The order of the levels of a Coulomb-plus-square-root potential for bottomonium

In the continuum in three dimensions, H = −0.2∇² + V(r), in GeV and GeV⁻¹, for two quarks of mass 5, with V(r) = −0.35/r + 0.7√r. A level's label starts with its number of radial nodes plus one. In what order do the lowest levels come, and how short a proof does each step have?

Bounds are rounded outwards (lower ones down, upper ones up), and each staircase's heights away from the curve that it bounds, sometimes with an extra margin. Gaps between levels come from the printed numbers.

At a fixed energy ε, w = √r times the radial function obeys w″ = Qw in the variable ln r, with Q = (ℓ + ½)² + 5r²(V − ε). By Sturm's theorem its zeros count the sector's levels below ε, and raising Q can only remove zeros. So a staircase above Q can prove that one level is below ε, and a staircase below Q that the next is above. The table lists consecutive levels from a validated integration, with the running number of states, not counting spin. It then gives the uncertified kinetic energy, the gap to the next level, between the middles of their intervals and relative to the lower one's kinetic energy, a separating ε, and the fewest steps found for the two staircases, with at most 60 each and round radii.

level | E between | states | ⟨T⟩ | gap | ε | steps
1s | 0.5861 and 0.5862 | 1 | 0.418 | 110% | 0.9 | 5 + 3
1p | 1.0449 and 1.0450 | 4 | 0.345 | 35% | 1.1 | 12 + 17
2s | 1.1646 and 1.1647 | 5 | 0.380 | 36% | 1.26 | 14 + 7
1d | 1.3025 and 1.3026 | 10 | 0.352 | 29% | 1.35 | 11 + 13
2p | 1.4056 and 1.4057 | 13 | 0.376 | 24% | 1.47 | 15 + 10
1f | 1.49608 and 1.49609 | 20 | 0.370 | 0.58% | – | none found
3s | 1.49824 and 1.49825 | 21 | 0.403 | 21% | 1.56 | 25 + 26
2d | 1.5847 and 1.5848 | 26 | 0.389 | 18% | 1.63 | 18 + 8
1g | 1.6560 and 1.6561 | 35 | 0.389 | – | – | –

Two of these pairs of staircases are written out below. On a step of height ±k², let a be k times its length in ln r. Then y = w′/w becomes k(y + k tanh a)/(k + y tanh a) for +k², and k(y − k tan a)/(k + y tan a) for −k². A finite first step starts w at y = k, and the last step adds a zero if it's entered with y < −k. A wall is an infinitely high step, which starts w at zero or ends the count. Each row gives the radius where a step ends, its height (proved in interval arithmetic), a, the new y and the zeros so far. The proof itself uses unrounded a and y.

For 1d < 1.35, Q = 0.25(25 − 7r − 27r² + 14r^(5/2)), and a staircase above Q must give at least one zero:
r | height | a | y | zeros
0.9 | 6.26 | – | 2.502 | 0
1.25 | 1.9 | 0.4528 | 1.744 | 0
1.55 | −0.36 | 0.1291 | 1.210 | 0
1.8 | −2.21 | 0.2223 | 0.7380 | 0
2.1 | −3.55 | 0.2904 | 0.1565 | 0
3.1 | −4.82 | 0.8551 | −2.189 | 0
3.5 | −2.35 | 0.1860 | −3.388 | 0
3.9 | 1.89 | 0.1488 | −5.007 | 0
4.5 | 12.04 | 0.4965 | −10.13 | 0
6.1 | 66.07 | 2.473 | 9.259 | 1
∞ | wall | – | – | 1

For 2p > 1.35, Q = 0.25(9 − 7r − 27r² + 14r^(5/2)), and a staircase below Q must give at most one zero:
r | height | a | y | zeros
0.38 | 0.92 | – | 0.9592 | 0
0.55 | 0.03 | 0.06404 | 0.7165 | 0
0.7 | −0.85 | 0.2223 | 0.4321 | 0
0.84 | −1.72 | 0.2391 | 0.1041 | 0
0.99 | −2.69 | 0.2695 | −0.3429 | 0
1.15 | −3.73 | 0.2893 | −0.9691 | 0
1.35 | −5.01 | 0.3589 | −2.160 | 0
1.6 | −6.5 | 0.4332 | −5.488 | 0
3.4 | −9.79 | 2.358 | −0.8644 | 1
3.8 | −7.13 | 0.2970 | −1.867 | 1
4.3 | −3.35 | 0.2263 | −2.990 | 1
5 | 4.11 | 0.3058 | −4.245 | 1
∞ | 20.4 | – | k ≈ 4.517 | 1

For 2p < 1.47, Q = 2.25 − 1.75r − 7.35r² + 3.5r^(5/2), and a staircase above Q must give at least two zeros:
r | height | a | y | zeros
0.39 | 2.3 | – | 1.517 | 0
0.59 | 0.8 | 0.3703 | 1.145 | 0
0.78 | −0.4 | 0.1766 | 0.7804 | 0
0.93 | −1.7 | 0.2293 | 0.4177 | 0
1.1 | −2.8 | 0.2809 | −0.06078 | 0
1.3 | −4.1 | 0.3383 | −0.7813 | 0
1.5 | −5.7 | 0.3416 | −1.845 | 0
2.45 | −7.2 | 1.316 | 7.396 | 1
3.6 | −13.2 | 1.398 | −1.061 | 1
4 | −10.3 | 0.3381 | −2.477 | 1
4.4 | −5.6 | 0.2255 | −3.975 | 1
4.8 | 1.2 | 0.09532 | −5.907 | 1
5.4 | 15.7 | 0.4667 | −11.92 | 1
7 | 83.6 | 2.373 | 10.43 | 2
∞ | wall | – | – | 2

For 1f > 1.47, Q = 0.35(35 − 5r − 21r² + 10r^(5/2)), and a staircase below Q must give no zeros:
r | height | a | y | zeros
1.35 | 3.9 | – | 1.975 | 0
1.7 | 1.22 | 0.2546 | 1.556 | 0
1.95 | −0.53 | 0.09988 | 1.222 | 0
2.2 | −2.05 | 0.1727 | 0.8460 | 0
2.5 | −3.48 | 0.2385 | 0.3536 | 0
3.8 | −4.6 | 0.8980 | −1.937 | 0
4.3 | −2.02 | 0.1757 | −2.889 | 0
4.8 | 3.01 | 0.1908 | −3.734 | 0
5.7 | 11.17 | 0.5744 | −4.757 | 0
∞ | 34.96 | – | k ≈ 5.913 | 0